Certified bond orders and charges of a wheel with 7 spokes in the Hubbard model

The eight sites have one orbital each, and the 14 bonds are 1–2–…–8, 1–7, 1–8, 2–8, 3–8, 4–8, 5–8 and 6–8. The Hamiltonian is H = −t Σ hᵢⱼ + U Σ nᵢ↑nᵢ↓, where hᵢⱼ = Σσ (c†ᵢσ cⱼσ + h.c.) hops along a bond. Here t = 1 and U = 1, so energies are in units of t.

Consider the lowest state of this finite lattice model with six electrons and total spin S = Sᶻ = 0, or the equal mixture if there are several. We bound its expectation values of nine local operators X, such as h₁₂, n₁, n₈↑n₈↓ and S₁·S₂. A bond's order is ⟨hᵢⱼ⟩/2.

Bounds are rounded outwards (lower ones down, upper ones up). Ratios and percentages come from the printed numbers.

The one-electron levels are −3.828, −1.247 (twice), 0.445 (twice), 1.802 (twice) and 1.828, so six free electrons close a shell below a gap of 1.692. A Lanczos vector of spin 0 over 3136 determinants shows that the lowest singlet has ⟨H⟩ ≤ −11.6058, against −11.5169 for the best determinant found, a correlation energy of 0.0889. So that singlet's ⟨X⟩ lies between the least and greatest values over all moments that obey its ceiling on ⟨H⟩, make ⟨A†B⟩ a positive semidefinite matrix, and have ⟨A†Z⟩ = 0 for Z = Σnᵢ − 6 and the total Sᶻ and S⁺. They are also invariant under spin rotations and the 14 permutations of the sites that preserve H. A and B run over 1, cᵢσ, nᵢ, nᵢ↑nᵢ↓, cᵢ↑cᵢ↓ and the spins Sᵢ and the families below, together with adjoints, spin-rotated images and i ↔ j.

level | added | moments | ⟨H⟩ ≥ | room under the ceiling | room/correlation energy | seconds for all X
1 | nᵢ↓cᵢ↑ on the 8 sites | 38 | −11.6711 | 0.0653 | 73% | 0.9
2 | Sᶻᵢcⱼ↑ + S⁻ᵢcⱼ↓ on the 14 bonds; Sᶻᵢcₖ↑ + S⁻ᵢcₖ↓ on the 14 pairs i, k two bonds apart | 173 | −11.6128 | 0.0070 | 7.9% | 3.9
3 | c†ᵢσ cⱼσ′ and cᵢσ cⱼσ′ on the 14 bonds; c†ⱼ↓cᵢ↑cᵢ↓ on the 14 bonds; nᵢcⱼ↑ on the 14 bonds | 420 | −11.6096 | 0.0038 | 4.3% | 25
4 | stationarity conditions, ⟨[H, A†B]⟩ = 0, true of any eigenstate, for A and B of the form cᵢ↑ or nᵢ↓cᵢ↑ | 420 | −11.6095 | 0.0037 | 4.2% | 24

Each end of each interval on ⟨X⟩ has its own verified certificate.

X | free electrons | level 1 | level 2 | level 3 | level 4 | symmetry-averaged trial state
h₁₂ | 1.099 | [1.028, 1.122] | [1.071, 1.100] | [1.0757, 1.0966] | [1.0846, 1.0882] | 1.0871
h₁₈ | 0.707 | [0.661, 0.739] | [0.693, 0.719] | [0.6972, 0.7158] | [0.7062, 0.7074] | 0.7070
h₁₂ − h₁₈ | 0.392 | [0.294, 0.457] | [0.353, 0.405] | [0.3607, 0.3986] | [0.3775, 0.3814] | 0.3801
n₁ | 0.765 | [0.743, 0.783] | [0.757, 0.771] | [0.7589, 0.7684] | [0.7634, 0.7639] | 0.7637
n₈ | 0.646 | [0.52, 0.80] | [0.609, 0.700] | [0.6217, 0.6877] | [0.6531, 0.6562] | 0.6544
n₁↑n₁↓ | 0.146 | [0.078, 0.133] | [0.112, 0.128] | [0.1154, 0.1262] | [0.1197, 0.1233] | 0.1221
n₈↑n₈↓ | 0.104 | [0.047, 0.159] | [0.080, 0.116] | [0.0848, 0.1106] | [0.0968, 0.0987] | 0.0976
S₁·S₂ | −0.113 | [−0.40, 0.29] | [−0.141, −0.121] | [−0.1363, −0.1237] | [−0.1334, −0.1262] | −0.1294
S₁·S₈ | −0.047 | [−0.060, −0.039] | [−0.053, −0.046] | [−0.0515, −0.0470] | [−0.0495, −0.0490] | −0.0492

Level 1 proves that ⟨h₁₂⟩ > ⟨h₁₈⟩. Level 2 proves that the interaction lowers ⟨S₁·S₂⟩. Subtracting level 4's intervals of h₁₂ and h₁₈ would give [0.3772, 0.3820], 1.23 times as wide as bounding the difference itself.

A worse trial state raises the ceiling. At level 3 the interval for h₁₈ then grows like this:

ceiling raised by | room | interval | width/√room
0 | 0.0038 | [0.6972, 0.7158] | 0.30
0.004 | 0.0078 | [0.6927, 0.7194] | 0.30
0.01 | 0.0138 | [0.6876, 0.7231] | 0.30
0.06 | 0.0638 | [0.6616, 0.7378] | 0.30

From the first row to the third, the width goes as the room to the power 0.50, near the ½ expected if the least energy at fixed ⟨X⟩ is quadratic in ⟨X⟩.